Single positivity conditions for spinless fermions on the complete graph of five sites

The c are fermion operators, and n = c†c. There are N particles. Enclose the lowest eigenvalue E₀ of
  (a) H = 6n₁n₂ + 6n₁n₃ + 6n₁n₄ + 6n₁n₅ + 6n₂n₃ + 6n₂n₄ + 6n₂n₅ + 6n₃n₄ + 6n₃n₅ + 6n₄n₅ − (c†₁c₂ + c†₁c₃ + c†₁c₄ + c†₁c₅ + c†₂c₃ + c†₂c₄ + c†₂c₅ + c†₃c₄ + c†₃c₅ + c†₄c₅ + h.c.); N = 3
  (b) H = 4n₁n₂ + 2n₁n₃ + 4n₁n₄ + 2n₁n₅ + 4n₂n₃ + 4n₂n₄ + 4n₂n₅ + 2n₃n₄ + 4n₃n₅ + 2n₄n₅ + (c†₁c₂ − c†₁c₃ − c†₁c₄ − c†₁c₅ + c†₂c₃ + c†₂c₄ + c†₂c₅ − c†₃c₄ − c†₃c₅ − c†₄c₅ + h.c.); N = 3

Bounds are rounded outwards (lower ones down, upper ones up). Percentages come from the rounded numbers as printed.

(a) H is unchanged by complex conjugation and the site permutations (1 2 3 4 5) and (1 2). Average the ground state over the group that these generate, and write ≃ between operators that then have equal means. Then H ≃ −20c†₁c₂ + 60n₁n₂. The aim is to write this as a constant plus positive multiples of operators P with ⟨P⟩ ≥ 0. Below, |A|² is A†A. The standard conditions D, Q and G are A†A for A made of cc, c†c† and c†c, while T1 and T2 are A†A + AA† for ccc and c†cc.

With inequalities on single sites and bonds, the operators are
  P₁ = Σn − 3 ≃ −3 + 5n₁ (mean 0)
  P₂ = (1 − n₁)(1 − n₂) = 1 − n₁ − n₂ + n₁n₂ ≃ 1 − 2n₁ + n₁n₂ (Q)
  P₃ = |n₁(1 − n₂) − c†₁c₂|² = n₁ + n₂ − 2n₁n₂ − (c†₁c₂ + h.c.) ≃ 2n₁ − 2c†₁c₂ − 2n₁n₂
Then H ≃ 28P₁ + 80P₂ + 10P₃ + 4, so E₀ ≥ 4.

Allowing triangles and tetrahedra too, the new operators are
  P₄ = |c†₁ + c†₂ + c†₃ + c†₄|² = 4 − n₁ − n₂ − n₃ − n₄ − (c†₁c₂ + c†₁c₃ + c†₁c₄ + c†₂c₃ + c†₂c₄ + c†₃c₄ + h.c.) ≃ 4 − 4n₁ − 12c†₁c₂
  P₅ = (n₁ + n₂ + n₃ + n₄ − 2)(n₁ + n₂ + n₃ + n₄ − 3) = 6 − 4n₁ − 4n₂ − 4n₃ − 4n₄ + 2n₁n₂ + 2n₁n₃ + 2n₁n₄ + 2n₂n₃ + 2n₂n₄ + 2n₃n₄ ≃ 6 − 16n₁ + 12n₁n₂ (consecutive integers)
Then 3H ≃ 52P₁ + 5P₄ + 15P₅ + 46, so E₀ ≥ 46/3 ≥ 15.3333.

For an upper bound, take the state (unnormalized; a ket lists its sites' occupations, and its own creation operators stand in the order of those sites):
  |11100⟩ + |11010⟩ + |11001⟩ on sites 1, 2, 3, 4 and 5, with ⟨c†₁c₂⟩ = ⟨c†₁c₃⟩ = ⟨c†₁c₄⟩ = ⟨c†₁c₅⟩ = ⟨c†₂c₃⟩ = ⟨c†₂c₄⟩ = ⟨c†₂c₅⟩ = ⟨n₃n₄⟩ = ⟨n₃n₅⟩ = ⟨n₄n₅⟩ = 0, ⟨c†₃c₄⟩ = ⟨c†₃c₅⟩ = ⟨c†₄c₅⟩ = ⟨n₁n₃⟩ = ⟨n₁n₄⟩ = ⟨n₁n₅⟩ = ⟨n₂n₃⟩ = ⟨n₂n₄⟩ = ⟨n₂n₅⟩ = 1/3, ⟨n₁n₂⟩ = 1
This gives −6·(1/3) = −2 from the hopping and 6 + 36·(1/3) = 18 from the interaction. So ⟨H⟩ = 16.

Hence 15.3333 ≤ E₀ ≤ 16, a gap of 33% of the energy that the trial state gains by hopping (2). Numerically (uncertified) E₀ ≈ 16.0000, so the lower bound has all of the slack.

(b) H is unchanged by complex conjugation and the site permutations (1 3 4 5) and (1 4). Average the ground state over the group that these generate, and write ≃ between operators that then have equal means. Then H ≃ 8c†₁c₂ − 8c†₁c₃ − 4c†₁c₄ + 16n₁n₂ + 8n₁n₃ + 8n₁n₄.

With inequalities on single sites and bonds, the operators are
  P₁ = Σn − 3 ≃ −3 + 4n₁ + n₂ (mean 0)
  P₂ = n₁n₂ (D)
  P₃ = (1 − n₁)(1 − n₂) = 1 − n₁ − n₂ + n₁n₂ (Q)
  P₄ = |n₁(1 − n₂) + c†₁c₂|² = n₁ + n₂ − 2n₁n₂ + (c†₁c₂ + h.c.) ≃ n₁ + n₂ + 2c†₁c₂ − 2n₁n₂
  P₅ = (1 − n₁)(1 − n₃) = 1 − n₁ − n₃ + n₁n₃ ≃ 1 − 2n₁ + n₁n₃ (Q)
  P₆ = |n₁(1 − n₃) − c†₁c₃|² = n₁ + n₃ − 2n₁n₃ − (c†₁c₃ + h.c.) ≃ 2n₁ − 2c†₁c₃ − 2n₁n₃
  P₇ = (1 − n₁)(1 − n₄) = 1 − n₁ − n₄ + n₁n₄ ≃ 1 − 2n₁ + n₁n₄ (Q)
  P₈ = |n₁(1 − n₄) − c†₁c₄|² = n₁ + n₄ − 2n₁n₄ − (c†₁c₄ + h.c.) ≃ 2n₁ − 2c†₁c₄ − 2n₁n₄
Then 3H ≃ 44P₁ + 16P₂ + 56P₃ + 12P₄ + 48P₅ + 12P₆ + 36P₇ + 6P₈ − 8, so E₀ ≥ −8/3 ≥ −2.6667.

Allowing triangles and tetrahedra too, the new operators are
  P₉ = |n₁(1 − n₂) + 3c†₁c₂|² = n₁ + 9n₂ − 10n₁n₂ + (3c†₁c₂ + h.c.) ≃ n₁ + 9n₂ + 6c†₁c₂ − 10n₁n₂
  P₁₀ = n₁n₂n₃ + (1 − n₁)(1 − n₂)(1 − n₃) = 1 − n₁ − n₂ − n₃ + n₁n₂ + n₁n₃ + n₂n₃ ≃ 1 − 2n₁ − n₂ + 2n₁n₂ + n₁n₃ (T1)
  P₁₁ = |c†₁ − c†₂ + c†₃ + c†₄|² = 4 − n₁ − n₂ − n₃ − n₄ + (c†₁c₂ − c†₁c₃ − c†₁c₄ + c†₂c₃ + c†₂c₄ − c†₃c₄ + h.c.) ≃ 4 − 3n₁ − n₂ + 6c†₁c₂ − 4c†₁c₃ − 2c†₁c₄
  P₁₂ = (n₁ + n₂ + n₃ + n₄ − 2)(n₁ + n₂ + n₃ + n₄ − 3) = 6 − 4n₁ − 4n₂ − 4n₃ − 4n₄ + 2n₁n₂ + 2n₁n₃ + 2n₁n₄ + 2n₂n₃ + 2n₂n₄ + 2n₃n₄ ≃ 6 − 12n₁ − 4n₂ + 6n₁n₂ + 4n₁n₃ + 2n₁n₄ (consecutive integers)
  P₁₃ = n₁n₂n₄ + (1 − n₁)(1 − n₂)(1 − n₄) = 1 − n₁ − n₂ − n₄ + n₁n₂ + n₁n₄ + n₂n₄ ≃ 1 − 2n₁ − n₂ + 2n₁n₂ + n₁n₄ (T1)
  P₁₄ = |c†₁ + c†₃ + c†₄ + c†₅|² = 4 − n₁ − n₃ − n₄ − n₅ − (c†₁c₃ + c†₁c₄ + c†₁c₅ + c†₃c₄ + c†₃c₅ + c†₄c₅ + h.c.) ≃ 4 − 4n₁ − 8c†₁c₃ − 4c†₁c₄
Then 111H ≃ 1012P₁ + 48P₉ + 24P₁₀ + 100P₁₁ + 216P₁₂ + 456P₁₃ + 61P₁₄ + 616, so E₀ ≥ 616/111 ≥ 5.5495.

For an upper bound, take the state:
  |11100⟩ − |11001⟩ + 3|10110⟩ + 3|10101⟩ + 3|10011⟩ − |01110⟩ − |01011⟩ + 3|00111⟩ on sites 1, 2, 3, 4 and 5, with ⟨c†₁c₂⟩ = ⟨c†₂c₃⟩ = ⟨c†₂c₄⟩ = ⟨c†₂c₅⟩ = −3/20, ⟨c†₁c₃⟩ = ⟨c†₁c₅⟩ = ⟨c†₃c₄⟩ = ⟨c†₄c₅⟩ = 9/40, ⟨c†₁c₄⟩ = ⟨c†₃c₅⟩ = −11/40, ⟨n₁n₂⟩ = ⟨n₂n₃⟩ = ⟨n₂n₄⟩ = ⟨n₂n₅⟩ = 1/20, ⟨n₁n₃⟩ = ⟨n₁n₅⟩ = ⟨n₃n₄⟩ = ⟨n₄n₅⟩ = 19/40, ⟨n₁n₄⟩ = ⟨n₃n₅⟩ = 9/20
This gives 8·(−3/20) − 8·(9/40) − 4·(−11/40) = −19/10 from the hopping and 16·(1/20) + 8·(19/40) + 8·(9/20) = 41/5 from the interaction. So ⟨H⟩ = 63/10 = 6.3.

Hence 5.5495 ≤ E₀ ≤ 6.3, a gap of 40% of the energy that the trial state gains by hopping (1.9). Numerically E₀ ≈ 6.2984, so the lower bound has over 99% of the slack.